Ground-state phase diagram of the lattice gas on the square lattice

The infinite square lattice consists of the integer points (x, y), with metric R² = x² + y². Each site has an occupation n = 0 or 1, and H = Σ V nᵢnⱼ + Σ W nᵢnⱼnₖ − Σ μ nᵢ, counting each pair once, with couplings labelled by symmetry class. W acts on every image of the right triangle (0,0), (1,0), (0,1) (4 per site).

class | R² | example | pairs per site
1 | 1 | (0,0) to (1,0) | 2
2 | 2 | (0,0) to (1,1) | 2

Bound the ground-state energy per site, E₀, for all real V₁, V₂, W and μ.

With spatial averages θ = ⟨n⟩, P = ⟨nᵢnⱼ⟩ and T = ⟨nᵢnⱼnₖ⟩, the energy per site is E = −μθ + 2V₁P₁ + 2V₂P₂ + 4WT. An inequality that holds in every state of a small cluster can be averaged over all the cluster's symmetry images. That makes it a linear constraint on these moments in any configuration, periodic or not. Below, a, b, c, … are the values on a cluster's sites, in order, and brackets give the classes of their pairs.

On the right triangle a (0,0), b (1,0), c (0,1) [bc in class 2; abc in T], L₁ = ⟨bc(1−a)⟩ = P₂ − T ≥ 0.
On the right triangle a (0,0), b (1,0), c (0,1) [ab, ac in class 1; abc in T], ⟨ab(1−c) + ac(1−b)⟩ = 2P₁ − 2T, so L₂ = P₁ − T ≥ 0.
On the sites of L₂, L₃ = ⟨a(1−b)(1−c)⟩ = θ − 2P₁ + T ≥ 0.
On (0,0), (1,0), (0,1) [ab, ac in class 1; bc in 2; abc in T], ⟨b(1−a)(1−c) + c(1−a)(1−b)⟩ = 2θ − 2P₁ − 2P₂ + 2T, so L₄ = θ − P₁ − P₂ + T ≥ 0.
On the sites of L₄, L₅ = ⟨(1−a)(1−b)(1−c)⟩ = 1 − 3θ + 2P₁ + P₂ − T ≥ 0.
On the square a (0,0), b (1,0), c (0,1), d (1,1), add these lines, whose means follow the arrows:
  a + b + c + d → 4θ
  −2(ab + ac + bd + cd) → −8P₁
  −2(ad + bc) → −4P₂
  3(abc + abd + acd + bcd) → 12T
Over 2⁴ states the least sum is 0, so L₆ = θ − 2P₁ − P₂ + 3T ≥ 0.
On the sites of L₆, add:
  −4(a + b + c + d) → −16θ
  4(ab + ac + bd + cd) → 16P₁
  4(ad + bc) → 8P₂
  −3(abc + abd + acd + bcd) → −12T
Over 2⁴ states the least sum is −4, so L₇ = 1 − 4θ + 4P₁ + 2P₂ − 3T ≥ 0.

These, with the obvious T ≥ 0, enclose a polytope with 6 vertices. As E is linear, its least value at a vertex bounds E₀ from below.

vertex | k with Lₖ = 0 | θ | P₁ | P₂ | T | E
I | 1, 2, 3, 4, 5, 7 | 1 | 1 | 1 | 1 | 2V₁ + 2V₂ + 4W − μ
II | 1, 2, 3, 4, 6 | 0 | 0 | 0 | 0 | 0
III | 1, 3, 5, 6, 7 | 1/2 | 1/4 | 0 | 0 | (V₁ − μ)/2
IV | 2, 4, 5, 6, 7 | 1/2 | 0 | 1/2 | 0 | (2V₂ − μ)/2
V | 3, 4, 5, 6 | 3/4 | 1/2 | 1/2 | 1/4 | (4V₁ + 4V₂ + 4W − 3μ)/4
VI | 1, 2, 7 | 1/4 | 0 | 0 | 0 | −μ/4

Periodic structures realize these:
I: the full lattice.
II: the empty lattice.
III: particles only where y ≡ 0 mod 2 (2-site cell).
IV: particles only where x + y ≡ 0 mod 2 (2-site √2×√2 cell).
V: vacancies only at (0,0), with periods (2,0), (0,2) (4-site 2×2 cell).
VI: particles only at (0,0), with periods (2,0), (0,2) (4-site 2×2 cell).

As all 6 are realized, the bound is always exact. A realized vertex is a ground state wherever no adjacent vertex (in brackets) is lower, for example:
IV: 4V₁ + 2V₂ + 8W ≥ μ (I), μ ≥ 2V₂ (II), V₁ ≥ 2V₂ (III), 4V₁ + 4W ≥ μ (V), μ ≥ 4V₂ (VI).
V: 4V₁ + 4V₂ + 12W ≥ μ (I), 3μ ≥ 4V₁ + 4V₂ + 4W (II), μ ≥ 2V₁ + 4V₂ + 4W (III), μ ≥ 4V₁ + 4W (IV).
VI: 8V₁ + 8V₂ + 16W ≥ 3μ (I), μ ≥ 0 (II), 2V₁ ≥ μ (III), 4V₂ ≥ μ (IV).

The last table starts from the box in which each moment has its own range, and admits the Lₖ by cluster size. It counts the region's vertices and those that a structure realizes. The searches whose results were kept took 0.05 s, with candidate clusters and inequalities already listed.

inequalities | vertices | realized | relative volume
none | 16 | 2 | 384
up to 3 sites | 6 | 4 | 1.33
up to 4 sites | 6 | 6 | 1.00